A moment hierarchy for spins 1 on an 18-site fragment of the triangular lattice

All 18 sites have spin s = 1. H = Σ J Sᵢ·Sⱼ over 24 bonds:
J = 1 on 1–2, 1–3, 2–3, 2–7, 3–4, 3–8, 4–8, 5–6, 5–9, 6–7, 6–9, 8–10, 9–11, 9–12, 10–14, 11–12, 12–13, 13–15, 14–16, 14–17, 15–16, 15–18, 16–17, 16–18
It has 3.9×10⁸ states and 6 site symmetries. Enclose its ground-state energy E₀.

Bounds are rounded outwards (lower ones down, upper ones up). Gaps and percentages come from the printed bounds.

Luttinger–Tisza. As a matrix, J + diag(μ) ⪰ 0 for μ = 1 on {1,4,5,11,17,18} and 2 on {2,3,6…10,12…16}. Then H + ½Σ μSᵢ² is a sum of squares, and E₀ ≥ −½Σ μ s(s+1) = −½(6×1×2 + 12×2×2) ≥ −30.000. With s² instead, unentangled states have ⟨H⟩ ≥ −15.000.

Or split H into solvable pieces and their symmetry images, and add up the minima. S(A) sums the spins on the sites A:
  0.5 S(1,2,3)² ≥ 0; likewise S(3,4,8)², S(5,6,9)², S(9,11,12)², S(14,16,17)² and S(15,16,18)²
  S₇·S(2,6) ≥ −1×(2 + 1) = −3; likewise S₁₀·S(8,14) and S₁₃·S(12,15)
Subtract the squares' s(s+1) terms, 9×2 = 18. So E₀ ≥ −3×3 − 18 = −27. Luttinger–Tisza's optimum would make S₇·S(2,6) ≈ −4.0, below its minimum.

Singlets on 1–2, 3–4, 5–9, 6–7, 8–10, 11–12, 13–15, 14–17, 16–18 give E₀ ≤ −9×2 = −18.

Matrix-product states of spin 0 keeping 10, 30, 100 and 300 multiplets (6 s) certify E₀ ≤ −22.376, −22.414, −22.416 and −22.416. From below, minimize ⟨H⟩ over moments that obey ⟨O†O⟩ ≥ 0 for O in a growing span of operators, and two commutator conditions that any ground state meets. Quadratics are Sᵢ·Sⱼ, Sᵢ×Sⱼ and the symmetric traceless tensors SᵢᵃSⱼᵇ (also with i = j). Gaps are relative to the best trial energy, −22.416:
  the identity and the 18 spins, which is Luttinger–Tisza with the best μ (30 moments, <0.1 s): E₀ ≥ −30.000, gap 34%
  + quadratics on the 24 bonds (259 moments, 0.1 s): E₀ ≥ −23.624, gap 5.4%
  + quadratics on 51 pairs within distance 2 (716 moments, 0.6 s): E₀ ≥ −23.401, gap 4.4%
  + quadratics on all 153 pairs (2052 moments, 13 s): E₀ ≥ −23.205, gap 3.5%
  + ⟨[H, Sᵢ·Sⱼ×Sₖ]⟩ = 0 (2052 moments, 10 s): E₀ ≥ −23.165, gap 3.3%
  + ⟨[O†, [H, O]]⟩ ≥ 0 (2052 moments, 31 s): E₀ ≥ −23.001, gap 2.6%
  + Sᵢ(Sⱼ·Sₖ) and Sᵢ·Sⱼ×Sₖ on connected sites (3889 moments, 55 s): E₀ ≥ −22.594, gap 0.79%
So −1.2553 ≤ E₀/18 ≤ −1.2453. Entanglement gains at least −15 + 22.416 = 7.416, and the enclosure's width, 0.178, is 2.4% of that.

The quadratics gain 6.795 in reaching −23.205. That bound falls to −23.509 (4% of the gain lost) without Sᵢ·Sⱼ, falls to −26.565 (49% of the gain lost) without Sᵢ×Sⱼ and falls to −23.286 (1% of the gain lost) without the tensors.

Uncertified mean ⟨Sᵢ·Sⱼ⟩ in the last relaxation (trial state in brackets), for 54 of the 153 pairs:
  distance 1: −1.092 (−1.125) on 6 pairs like 1–2, −1.078 (−1.105) on 6 pairs like 1–3, −0.185 (−0.103) on 6 pairs like 2–3, −1.411 (−1.403) on 6 pairs like 2–7
  distance 2: 0.141 (0.094) on 3 pairs like 1–4, 0.499 (0.485) on 6 pairs like 1–7, 0.294 (0.295) on 6 pairs like 1–8
  distance 3: −0.456 (−0.455) on 6 pairs like 1–6
  distance 4: 0.123 (0.112) on 3 pairs like 1–5
  distance 5: −0.277 (−0.186) on 6 pairs like 1–11
The pieces' gap of 20% arises as the trial state's unrounded correlations give 0.5 S(1,2,3)² ≈ 0.67 against 0 and S₇·S(2,6) ≈ −2.81 against −3.

With ⟨H⟩ at most the trial energy, quadratics and commutators certify that in any ground state ⟨Sᵢ·Sⱼ⟩, averaged over the 6 pairs like 2–3, is in [−0.834, 0.257], which leaves its sign open. Likewise S(S+1) ≤ 14, so the total spin is at most 3.